Temple's inequality by Wick ordering in two dimensions

(a) A particle in two dimensions has H = −∇² + V with V = x⁴/2 + y⁴/4 + x² + xy/2 (ħ²/2m = 1). E₀ is its lowest energy. Enclose E₀ from the mean and variance of H in a Gaussian.
(b) As in (a), with V = x⁴ + y⁴/4 + x² + xy/2.

Bounds are rounded outwards (lower ones down, upper ones up), and energy variances are rounded up. Gaps and percentages come from the rounded numbers as printed.

(a) The ground state is unchanged by every reversal of coordinates that keeps V; let E₁ be the next such level. With V₀ = x² + y²,
  V − V₀ = (1/2)(x² − y²/3)² + (7/36)(y² − 18/7)² + (1/3)(xy + 3/4)² − 165/112
V₀'s first such excited state is the one that grows as x² times its Gaussian, at 1 + 1 + 2 + 2 = 6, so E₁ ≥ 6 − 165/112 > 9/2 = ρ. If E₁ ≥ ρ, then (H − E₀)(H − ρ) ≥ 0, so a state of mean energy η < ρ and variance σ² gives Temple's bounds η − σ²/(ρ − η) ≤ E₀ ≤ η.

If a Gaussian φ² gives x the variance α, the Wick powers :x²: = x² − α, :x³: = x³ − 3αx and :x⁴: = x⁴ − 6αx² + 3α² are orthogonal, with ⟨(:xⁿ:)²⟩ = n!αⁿ. Mixed powers are their products. In them, the constant term of Hφ/φ is η and the rest gives σ².

Take φ = e^(−x² − y²/2), with variances (1/4, 1/2). Then
  Hφ/φ = x⁴/2 + y⁴/4 − 3x² + xy/2 − y² + 3
    = (1/2):x⁴: + (1/4):y⁴: − (9/4):x²: + (1/2):xy: − (1/4):y²: + 65/32
  σ² = (1/2)²(3/32) + (1/4)²(3/2) + (9/4)²(1/8) + (1/2)²(1/8) + (1/4)²(1/2) ≤ 0.813
with 78% of that from :x²:. So η = 65/32 and E₀ ≥ 65/32 − 0.813/(9/2 − 65/32) > 1.701.

Take φ = e^(−3x²/4 − y²/2), with variances (1/3, 1/2). Then
  Hφ/φ = x⁴/2 + y⁴/4 − 5x²/4 + xy/2 − y² + 5/2
    = (1/2):x⁴: + (1/4):y⁴: − (1/4):x²: + (1/2):xy: − (1/4):y²: + 31/16
  σ² = (1/2)²(8/27) + (1/4)²(3/2) + (1/4)²(2/9) + (1/2)²(1/6) + (1/4)²(1/2) ≤ 0.255
with 37% of that from :y⁴:. So η = 31/16 and E₀ ≥ 31/16 − 0.255/(9/2 − 31/16) = 30143/16400 > 1.837.

So 1.837 ≤ E₀ ≤ 1.938, a gap of 5.3% of the zero-point energy (1.90). Numerically (uncertified) E₀ ≈ 1.8985. On the same scale the lower bounds 1.701 and 1.837 miss it by 10% and 3.2%, and the upper bounds 2.032 and 1.938 by 7.0% and 2.1%.

(b) With V₀ = x² + y²,
  V − V₀ = (x² − y²/4)² + (3/16)(y² − 8/3)² + (1/2)(xy + 1/2)² − 35/24
V₀'s first such excited state is the one that grows as x² times its Gaussian, at 1 + 1 + 2 + 2 = 6, so E₁ ≥ 6 − 35/24 > 9/2 = ρ.

Take φ = e^(−x² − y²/2), with variances (1/4, 1/2). Then
  Hφ/φ = x⁴ + y⁴/4 − 3x² + xy/2 − y² + 3
    = :x⁴: + (1/4):y⁴: − (3/2):x²: + (1/2):xy: − (1/4):y²: + 17/8
  σ² = (3/32) + (1/4)²(3/2) + (3/2)²(1/8) + (1/2)²(1/8) + (1/4)²(1/2) ≤ 0.532
with 53% of that from :x²:. So η = 17/8 and E₀ ≥ 17/8 − 0.532/(9/2 − 17/8) = 1901/1000 = 1.901.

Take φ = e^(−7x²/8 − y²/2), with variances (2/7, 1/2). Then
  Hφ/φ = x⁴ + y⁴/4 − 33x²/16 + xy/2 − y² + 11/4
    = :x⁴: + (1/4):y⁴: − (39/112):x²: + (1/2):xy: − (1/4):y²: + 1641/784
  σ² = (384/2401) + (1/4)²(3/2) + (39/112)²(8/49) + (1/2)²(1/7) + (1/4)²(1/2) ≤ 0.341
with 47% of that from :x⁴:. So η = 1641/784 and E₀ ≥ 1641/784 − 0.341/(9/2 − 1641/784) > 1.951.

So 1.951 ≤ E₀ ≤ 2.094, a gap of 6.9% of the zero-point energy (2.06). Numerically (uncertified) E₀ ≈ 2.0515. On the same scale the lower bounds 1.901 and 1.951 miss it by 7.3% and 4.9%, and the upper bounds 2.125 and 2.094 by 3.6% and 2.1%.